Lattice gas on the ruby lattice, with a hard core, V₅ and V₆

The infinite ruby lattice has sites (−1,−1), (2,−1), (1,1), (3,1), (−1,2), (1,3), repeated with periods (5,0) and (0,5), with metric R² = x² + xy + y². Each site has an occupation n = 0 or 1, and H = Σ V nᵢnⱼ, counting each pair once, with couplings labelled by symmetry class. No two particles may form a pair of class 1, 2, 3 or 4.

class | R² | example | pairs per site
1 | 3 | (2,−1) to (1,1) | 1
2 | 4 | (1,1) to (3,1) | 1
3 | 7 | (4,−1) to (1,1) | 1
4 | 9 | (−2,1) to (1,1) | 1
5 | 12 | (−1,−1) to (1,1) | 1/2
6 | 13 | (1,1) to (4,2) | 2

Bound the least energy per site E₀ at each density θ from 0 to close packing, for (V₅, V₆) = (20, −19), (−20, 11) and (10, 9).

With spatial averages θ = ⟨n⟩ and P = ⟨nᵢnⱼ⟩, the energy per site is E = (1/2)V₅P₅ + 2V₆P₆. An inequality that holds in every state of a small cluster can be averaged over all the cluster's symmetry images. That makes it a linear constraint on these moments in any configuration, periodic or not. Below, a, b, c, … are the values on a cluster's sites, in order, and brackets give the classes of their pairs. Coexisting domains of two structures attain the chord between their points (θ, E). Kanamori's method proves a chord to be E₀ by writing E minus the chord as a sum of nonnegative terms.

For (20, −19), E = 10P₅ − 38P₆. A search of periodic cells suggests these structures, with moments (θ, P₅, P₆):
I: the empty lattice; (0, 0, 0); E = 0
II: particles only at (3,1), (−1,4), with periods (5,0), (−5,10) (12-site cell); (1/6, 0, 1/12); E = −19/6
III: particles only at (4,−3), (−7,1), (1,1), (6,1), (2,4), (1,8), with periods (5,5), (10,−10) (24-site cell); (1/4, 1/6, 1/8); E = −37/12

On the triangle a (1,1), b (4,2), c (2,4) [bc excluded; ab, ac in class 6], the integer N = b+c−a has ⟨N⟩ = θ and ⟨N²⟩ = 3θ − 4P₆, so N(N−1) ≥ 0 gives L₁ = θ − 2P₆ ≥ 0.
Chord I–II is exact, as E + 19θ = 19L₁ + 10P₅ ≥ 0.
On the regular hexagon a (1,−2), b (−1,−1), c (2,−1), d (−2,1), e (1,1), f (−1,2) [ab, ac, ad, ae, bc, bd, bf, ce, cf, de, df, ef excluded; af, be, cd in 5], N = a+b+c+d+e+f has ⟨N⟩ = 6θ and ⟨N²⟩ = 6θ + 6P₅, so (N−1)(N−2) ≥ 0 gives L₂ = 1 − 6θ + 3P₅ ≥ 0.
Chord II–III is exact, as E − (θ − 10/3) = 19L₁ + (10/3)L₂ ≥ 0.
On the rectangle a (2,−1), b (4,−1), c (1,1), d (3,1) [all pairs excluded], only one particle fits, so L₃ = 1 − 4θ ≥ 0.
Also 1/4 − θ = (1/4)L₃, so III is close-packed.

So at chemical potential μ the ground state has θ = 1/6 for −19 < μ < 1. A linear program at fixed θ also bounds E₀, starting from the range that the one-site moment leaves each term alone (Fréchet's inequalities). The table gives its bound at the θ of II and III as larger clusters are admitted, and the worst gap there, relative to |E| = 19/6 of II.

θ | 1/6 | 1/4 | gap
each term alone (Fréchet) | −19/3 | −19/2 | 203%
plus L on ≤ 3 sites | −19/6 | −19/4 | 53%
plus L on ≤ 4 sites | −19/6 | −19/4 | 53%
plus L on ≤ 6 sites | −19/6 | −37/12 | 0

For (−20, 11), E = −10P₅ + 22P₆. The candidates are:
I: θ = 0, E = 0
IV: particles only where y ≡ 2, 8 mod 10 (12-site cell); (1/6, 1/6, 0); E = −5/3
V: particles only at (6,−2), (−1,−1), (1,1), (4,2), (−3,4), (3,6), with periods (10,0), (0,10) (24-site cell); (1/4, 1/4, 1/8); E = 1/4

On (−1,−1), (1,1) [in class 5], L₄ = ⟨a(1−b)⟩ = θ − P₅ ≥ 0.
Chord I–IV is exact, as E + 10θ = 10L₄ + 22P₆ ≥ 0.
On a (1,−2), b (2,−1), c (4,−1), d (1,1), e (3,1), f (−1,2), g (1,3), add these lines, whose means follow the arrows:
  −(b + c + d + e + g) → −5θ
  −af → −P₅
  ac + bg + cg + ef → 4P₆
Over 19 allowed states the least sum is −1, so L₅ = 1 − 5θ − P₅ + 4P₆ ≥ 0.
Chord IV–V is exact, as E − (23θ − 11/2) = (9/2)L₄ + (11/2)L₅ ≥ 0.
So θ = 1/6 for −10 < μ < 23.

For (10, 9), E = 5P₅ + 18P₆. The candidates are:
I: θ = 0, E = 0
VI: particles only where x + y ≡ 3 mod 5 (6-site cell); (1/6, 0, 0); E = 0
VII: particles only at (−1,−1), (1,1), (8,1), (1,8), with periods (5,5), (−5,10) (18-site cell); (2/9, 1/9, 1/18); E = 14/9
III: θ = 1/4, E = 37/12

Chord I–VI is exact, as E = 5P₅ + 18P₆ ≥ 0.
On a (1,−4), b (−1,−3), c (1,−2), d (−3,−1), e (−1,−1), f (2,−1), g (4,−1), k (−4,1), l (−2,1), m (1,1), o (3,1), p (−1,2), r (−4,3), s (1,3), t (−3,4), u (−1,4), add:
  −(c + d + e + f + k + l + m + p + r + s + t + u) → −12θ
  ad + cd + dr + er + fs + gs + kp + kt + lu + mt + ru + st → 12P₆
  cs + df − (bp + lo) → 0, in a further class 8, with R² = 25
  ku − ag → 0, in a further class 9, with R² = 27
Over 365 allowed states the least sum is −2, so L₆ = 1 − 6θ + 6P₆ ≥ 0.
Chord VI–VII is exact, as E − (28θ − 14/3) = (5/3)L₂ + 3L₆ ≥ 0.
On a (2,−1), b (4,−1), c (1,1), d (3,1), e (1,3) [ab, ac, ad, bc, bd, cd, ce, de excluded; ae, be in 6], N = a+b+c+d+e has ⟨N⟩ = 5θ and ⟨N²⟩ = 5θ + 4P₆, so (N−1)(N−2) ≥ 0 gives L₇ = 1 − 5θ + 2P₆ ≥ 0.
Chord VII–III is exact, as E − (55θ − 32/3) = (5/3)L₂ + 9L₇ ≥ 0.
So θ = 1/6 for 0 < μ < 28 and θ = 2/9 for 28 < μ < 55. At θ = 1/4 the linear program's bound, with Fréchet's inequalities always kept, drops from 37/12 to 9/4 without L₂ and 65/24 without L₇. No other single L matters there.

The searches whose results were kept took 0.3 s, with candidate clusters and inequalities already listed.